6 to 66 fermions held together by anharmonic springs in two dimensions

N identical fermions move in the two-dimensional continuum at zero total momentum, with H = Σpᵢ²/2m + Σv(rᵢⱼ) over all pairs and v(r) = r² + 0.1 r⁴. Units are ħ = m = 1. They have four spin states. Bound the bottom E of the spectrum when these hold 2 + 2 + 1 + 1, 4 + 4 + 4 + 2, 6 + 6 + 4 + 1 or 21 + 21 + 15 + 9 particles.

Bounds are rounded outwards (lower ones down, upper ones up), with each boson energy in the summary rounded up. Gaps come from the printed numbers.

Pairs. At zero total momentum H is the sum over pairs of ap² + v with a = 2/N (Hall–Post), so an even pair is above that operator's lowest even level, and an odd pair above its lowest odd one. Even pairs outnumber odd ones by at most Σ(column − row) over the Young diagram whose columns are the spin populations.
Stars. H is also half the sum, over each choice of a central particle, of the others moving independently around it in ap² + v with a = 1/(N − 1) (Lévy-Leblond). They must fill its levels by Pauli's rule. Let Fₙ be the sum of the lowest n states; labels such as 1p count the levels within a partial wave. A spin state with n particles then contributes [(N − n)Fₙ + nFₙ₋₁]/2.
Upper bounds come from determinants of oscillator orbitals, the lowest being exp(−r²/2s), filled in the order x, y, xx, xy, …. With Q quanta, their internal kinetic energy is (Q + (N − 1))/2s, and their potential energy is a sum of Talmi integrals Iₖ, the means of v in the densities r²ᵏ exp(−r²/2s). As v is convex in r², any tangent α + λr² lies below it, and that solvable problem bounds E from the same side (envelope theory).

N = 2 + 2 + 1 + 1. At a = 1/3 the even and odd levels are at least 1.214 and 2.481. The diagram gives 5, so at least 5 of the 15 pairs are odd, and E ≥ 10 × 1.214 + 5 × 2.481 ≥ 24.54. At a = 1/5 the lowest states are at or above 0.931 (1s) and 1.895 (1p ×2), so E ≥ 4 F₂ + 7 F₁ = 4 × 2.826 + 7 × 0.931 ≥ 17.82. The determinant has Q = 2 and ⟨H⟩ = 3.5/s + (39/4)I₀ + (9/2)I₁ + (3/4)I₂. At s = 0.256, I₀, I₁, … ≈ 0.5644, 1.181, 1.851, so ⟨H⟩ ≈ 13.67 + 12.21 and E ≤ 25.88. The tangent at r = 0.867 has α ≈ −0.0565036 and λ ≈ 1.15034, so E ≥ 15α + 7√(12λ) ≥ 25.16.

N = 4 + 4 + 4 + 2. At a = 1/7 the even and odd levels are at least 0.782 and 1.589. The diagram gives −1, so at least 46 of the 91 pairs are odd, and E ≥ 45 × 0.782 + 46 × 1.589 ≥ 108.2. At a = 1/13 the lowest states are at or above 0.569 (1s), 1.152 (1p ×2) and 1.747 (1d ×2), so E ≥ 15 F₄ + 6 F₃ + 6 F₂ + F₁ = 15 × 4.620 + 6 × 2.873 + 6 × 1.721 + 1 × 0.569 ≥ 97.4. The determinant has Q = 13 and ⟨H⟩ = 13/s + (2295/64)I₀ + 37I₁ + (171/32)I₂ + (63/8)I₃ + (315/64)I₄. At s = 0.169, I₀, I₁, … ≈ 0.36085, 0.74455, 1.1511, 1.5805, 2.0327, so ⟨H⟩ ≈ 76.92 + 69.09 and E ≤ 146.1. The tangent at r = 0.842 has α ≈ −0.05026 and λ ≈ 1.142, so E ≥ 91α + 26√(28λ) ≥ 142.4.

N = 6 + 6 + 4 + 1. At a = 2/17 the even and odd levels are at least 0.707 and 1.436. The diagram gives −19, so on average at least 77.5 of the 136 pairs are odd, and E ≥ 58.5 × 0.707 + 77.5 × 1.436 ≥ 152.6. At a = 1/16 the lowest states are at or above 0.511 (1s), 1.034 (1p ×2), 1.568 (1d ×2) and 1.579 (2s), so E ≥ 11 F₆ + 6 F₅ + 6.5 F₄ + 2 F₃ + 8 F₁ = 11 × 7.294 + 6 × 5.715 + 6.5 × 4.147 + 2 × 2.579 + 8 × 0.511 ≥ 150.7. The determinant has Q = 20 and ⟨H⟩ = 18/s + (339/8)I₀ + (123/2)I₁ − (13/8)I₂ + (93/4)I₃ + (21/2)I₄. At s = 0.154, I₀, I₁, … ≈ 0.3270, 0.6729, 1.038, 1.422, 1.825, so ⟨H⟩ ≈ 116.9 + 105.8 and E ≤ 222.7. The tangent at r = 0.85 has α ≈ −0.052201 and λ ≈ 1.1445, so E ≥ 136α + 36√(34λ) ≥ 217.4.

N = 21 + 21 + 15 + 9. At a = 1/33 the even and odd levels are at least 0.3539 and 0.7135. The diagram gives −483, so at least 1314 of the 2145 pairs are odd, and E ≥ 831 × 0.3539 + 1314 × 0.7135 ≥ 1231. At a = 1/65 the lowest states are at or above 0.2510 (1s), 0.5050 (1p ×2), 0.7617 (1d ×2), 0.7646 (2s), 1.0212 (1f ×2), 1.0268 (2p ×2), 1.2833 (1g ×2), 1.2915 (2d ×2), 1.2942 (3s), 1.5480 (1h ×2), 1.5587 (2f ×2) and 1.5640 (3p ×2), so E ≥ 45 F₂₁ + 21 F₂₀ + 25.5 F₁₅ + 7.5 F₁₄ + 28.5 F₉ + 4.5 F₈ = 45 × 23.4302 + 21 × 21.8662 + 25.5 × 14.0888 + 7.5 × 12.7946 + 28.5 × 6.6182 + 4.5 × 5.5914 ≥ 2182. The determinant has Q = 197 and ⟨H⟩ = 131/s + ⟨V⟩. At s = 0.0787, ⟨H⟩ ≈ 1665 + 1513 and E ≤ 3178. The tangent at r = 0.813 has α ≈ −0.043688 and λ ≈ 1.1322, so E ≥ 2145α + 262√(132λ) ≥ 3109.

Summary. The first bound puts every pair in the even level. The gap is between the best lower bound and the upper one, relative to the trial state's kinetic energy.
N | no Pauli rule | parity | stars | envelope | upper bound | gap
2 + 2 + 1 + 1 | 18.21 | 24.54 | 17.82 | 25.16 | 25.88 | 5.3% (envelope)
4 + 4 + 4 + 2 | 71.1 | 108.2 | 97.4 | 142.4 | 146.1 | 4.8% (envelope)
6 + 6 + 4 + 1 | 96.1 | 152.6 | 150.7 | 217.4 | 222.7 | 4.5% (envelope)
21 + 21 + 15 + 9 | 759 | 1231 | 2182 | 3109 | 3178 | 4.1% (envelope)
Subtracting the energy of a Gaussian state of as many bosons proves that antisymmetry costs at least 25.16 − 18.23 = 6.93 for N = 6, 142.4 − 71.3 = 71.1 for N = 14, 217.4 − 96.4 = 121.0 for N = 17 and 3109 − 760 = 2349 for N = 66.